Weighted cluster bounds for the Hubbard model with correlated hopping on the lonsdaleite lattice at n = 1

Spin-½ electrons move on an infinite three-dimensional lattice with sites A, B, C and D in each cell. Each cell's bonds, with the far end's cell offset in brackets, are of two types:
  α: A–B, C–D
  β: B–C, C–B(1,0,0), C–B(0,1,0), D–A(0,0,1), D–A(1,0,1), D–A(0,1,1)
Each site has four bonds.

  H = Σ_bonds [−t T_ij + κ(X_ij + X_ji)] + Σ_sites U d_i,

with T_ij = Σ_σ (c†_iσ c_jσ + h.c.), n_i = n_i↑ + n_i↓, d_i = n_i↑ n_i↓ and X_ij = Σ_σ (c†_iσ c_jσ + h.c.) n_i,−σ. Here t = 1, κ = 0.6 and U = 4. There is n = 1 electron per site, and e is the ground-state energy per site. How well do clusters of 2 to 8 sites bound e from below?

Bounds are rounded outwards (lower ones down, upper ones up), and levels are rounded down unless marked “about”. Unless stated otherwise, gaps and percentages come from the printed numbers.

Single bonds. Sharing each site's terms equally among its bonds writes H − μ Σ n_i, with μ = 3, as a sum of two-site operators h.
  α, 2 per cell: h = −T_12 + 0.6(X_12 + X_21) + (d_1 + d_2) − 0.75(n_1 + n_2). Its covalent and even ionic singlets form [[−1.5, −0.8], [−0.8, −0.5]]. With N = 0 to 4 electrons the lowest levels are 0, −1.75, −1 − 0.1√89 ≥ −1.9434, −1.45 and −1.
  β, 6 per cell: the same h as α.
A cell has ⟨Σ n_i⟩ = 4, so e ≥ [2 × (−1.9434) + 6 × (−1.9434) + 3 × 4]/4 = −0.8868.

Upper bounds come from trial states. Uncorrelated sites, filled at random so as to minimize just the on-site terms, have energy 0. A Hartree–Fock state (local spins up to 0.46, hardly any net spin) gives e ≤ −0.1549. Separate rods holding 3/4 of the bonds, in matrix-product states of bond dimension 50, give e ≤ −0.1338. A gap is the distance from a lower bound to −0.1549, relative to the energy 0.1549 gained over the uncorrelated sites.

Anderson's clusters. Averaging a ground state over the lattice's symmetries keeps its energy and gives equivalent terms equal means. All sites are equivalent. So if a cluster operator h has the same total coefficient, for each type of term, as one cell of H − μ Σ n_i, then 4e − 4μ = ⟨h⟩, which is at least the lowest level λ of h over all sectors of particle number and Sᶻ. Each bound has its own best μ, and a cluster's means refer to a mixture of the lowest states of h with the right density. The table gives the lower bound on e when each total is shared equally, and when the shares are optimized. Sites are named by position, so B100 is site B of cell (1,0,0).
row | sites | shape | bonds | largest sector | equal weights | optimized | gap | seconds
(a) | A000 B000 C000 | path | 1α 1β | 9 | −0.7386 | −0.6122 | 295% | 0.1
(b) | B000 C000 D000 A001 | path | 1α 2β | 36 | −0.6150 | −0.5973 | 286% | 0.1
(c) | B000 C000 D000 B010 | star | 1α 2β | 36 | −0.4905 | −0.3620 | 134% | 0.1
(d) | B000 C000 D000 B010 B100 | star | 1α 3β | 100 | −0.4310 | −0.2805 | 81% | 0.2
(e) | C000 D000 B010 C010 D010 A011 | 6-ring | 2α 4β | 400 | −0.4263 | −0.4205 | 171% | 0.3
(f) | A000 B000 C000 D000 B010 B100 | tree | 2α 3β | 400 | −0.4631 | −0.2764 | 78% | 1
(g) | C010 D010 C100 D100 B110 C110 A111 | 6-ring, one dangling site | 2α 5β | 1225 | −0.3960 | −0.3521 | 127% | 2
(h) | B000 C000 D000 A001 B010 A011 B100 | tree | 1α 5β | 1225 | −0.4365 | −0.2696 | 74% | 2
(i) | C010 D010 C100 D100 B110 C110 D110 A111 | three 6-rings | 3α 6β | 4900 | −0.3627 | −0.3412 | 120% | 4
(j) | B000 C000 D000 A001 B010 A011 B100 A101 | tree | 1α 6β | 4900 | −0.4358 | −0.2508 | 62% | 5
With equal weights (f), (h) and (j) each lose to some smaller cluster. Optimized, (c) with 4 sites beats every equal-weight row. At equal size, optimized (f) beats (e), (h) beats (g) and (j) beats (i) despite having fewer bonds.

Number the sites as listed, from 1. Row (a) has bonds α 12, β 23. Its optimized weights, at μ = 3.68, round to
  h = −2 T_12 − 6 T_23 + 0.88 X_12 + 1.52 X_21 + 4.64 X_23 + 2.56 X_32 + 0.5 d_1 + 10.34 d_2 + 5.16 d_3 − 0.45 n_1 − 10.75 n_2 − 3.52 n_3.
With 0, 1, 2, … electrons the lowest levels are about 0.00, −14.36, −17.161, −17.168, −17.177, −15.65, −13.44. The proved minimum gives e ≥ [−17.1770 + 3.68 × 4]/4 ≥ −0.6143. A separate certificate, not shown, has less rounded coefficients, and its own minimum over all particle numbers gives −0.6122.

Row (d) has bonds α 23, β 12 24 25. Its optimized weights, at μ = 3.57, round to
  h = −2 T_23 − 6(T_12 + T_24 + T_25)/3 + 1.5 X_23 + 0.9 X_32 + 2.71(X_12 + X_42 + X_52)/3 + 4.49(X_21 + X_24 + X_25)/3 + 3.41(d_1 + d_4 + d_5)/3 + 11.45 d_2 + 1.14 d_3 − 2.78(n_1 + n_4 + n_5)/3 − 10.57 n_2 − 0.93 n_3.
The levels are about 0.00, −12.01, −14.10, −14.73, −15.401, −15.402, −15.403, −15.21, −15.06, −13.97, −12.56. The proved minimum gives e ≥ [−15.4029 + 3.57 × 4]/4 ≥ −0.2808. A separate certificate with less rounded coefficients gives −0.2805.

Row (f) has bonds α 12 34, β 23 35 36. Its optimized weights, at μ = 3.6, round to
  h = −0.19 T_12 − 1.81 T_34 − 2.1 T_23 − 3.9(T_35 + T_36)/2 + 0.09 X_12 + 0.17 X_21 + 1.37 X_34 + 0.77 X_43 + 0.94 X_23 + 1.57 X_32 + 2.97(X_35 + X_36)/2 + 1.72(X_53 + X_63)/2 + 0.04 d_1 + 1.65 d_2 + 11.46 d_3 + 0.86 d_4 + 1.99(d_5 + d_6)/2 − 0.04 n_1 − 1.34 n_2 − 10.69 n_3 − 0.71 n_4 − 1.62(n_5 + n_6)/2.
The levels are about 0.00, −12.07, −14.15, −14.93, −15.45, −15.505, −15.506, −15.505, −15.504, −15.36, −15.17, −14.11, −12.80. The proved minimum gives e ≥ [−15.5056 + 3.6 × 4]/4 = −0.2764.

Row (j) has bonds α 23, β 12 25 27 34 36 38. In its certificate, at μ = 3.67, h is the sum over rows of the coefficient times the average of the operators.
operators | equal share | mean at equal shares (uncertified) | optimized coefficient, rounded
d_i, total 16:
  d_1, d_4, d_5, d_6, d_7, d_8 | 3/4 | 0.12 | 2.4
  d_2, d_3 | 1/4 | 0.05 | 13.6
X_ij on β bonds, total 7.2:
  X_12, X_43, X_52, X_63, X_72, X_83 | 1/2 | 0.43 | 2.33
  X_21, X_25, X_27, X_34, X_36, X_38 | 1/2 | 0.24 | 4.87
n_i, total −14.68:
  n_1, n_4, n_5, n_6, n_7, n_8 | 3/4 | 1.08 | −1.79
  n_2, n_3 | 1/4 | 0.76 | −12.89
The terms that leave no choice add −2 T_23 − 6(T_12 + T_25 + T_27 + T_34 + T_36 + T_38)/6 + 2.4(X_23 + X_32)/2.
The levels are about 0.00, −8.80, −14.16, −14.77, −15.34, −15.49, −15.644, −15.683, −15.683, −15.683, −15.678, −15.63, −15.58, −15.28, −15.03, −14.26, −13.36. The proved minimum gives e ≥ [−15.6832 + 3.67 × 4]/4 = −0.2508. Equal weights let ⟨n_1⟩ exceed ⟨n_2⟩ by 0.32, and the optimum brings both to about 1.00.

Reweighting (j) gains 0.1850, or 66% of its gap at equal weights. By the unrounded bounds of separate runs, reweighting only n_i gives 23% of that gain, only X_ij gives 17% and only d_i gives 4%. Reweighting all but n_i gives 17%, all but X_ij gives 94% and all but d_i gives 23%.

The gap 0.0959 of (j) splits among the terms of H by the difference of their uncertified means:
term | coefficient per site | mean in the bound | in the best trial state | part of the gap
T_ij on α bonds | −0.5 | 0.4221 | 0.3783 | 0.0219
T_ij on β bonds | −1.5 | 0.6134 | 0.3774 | 0.3540
d_i | 4 | 0.0690 | 0.0368 | −0.1288
X_ij on α bonds | 0.6 | 0.1635 | 0.1892 | 0.0154
X_ij on β bonds | 1.8 | 0.2813 | 0.1887 | −0.1667
These approximate parts add up to 0.0958.

Result: −0.2508 ≤ e ≤ −0.1549, a gap of 62%. The lower bound comes from row (j), as worked above.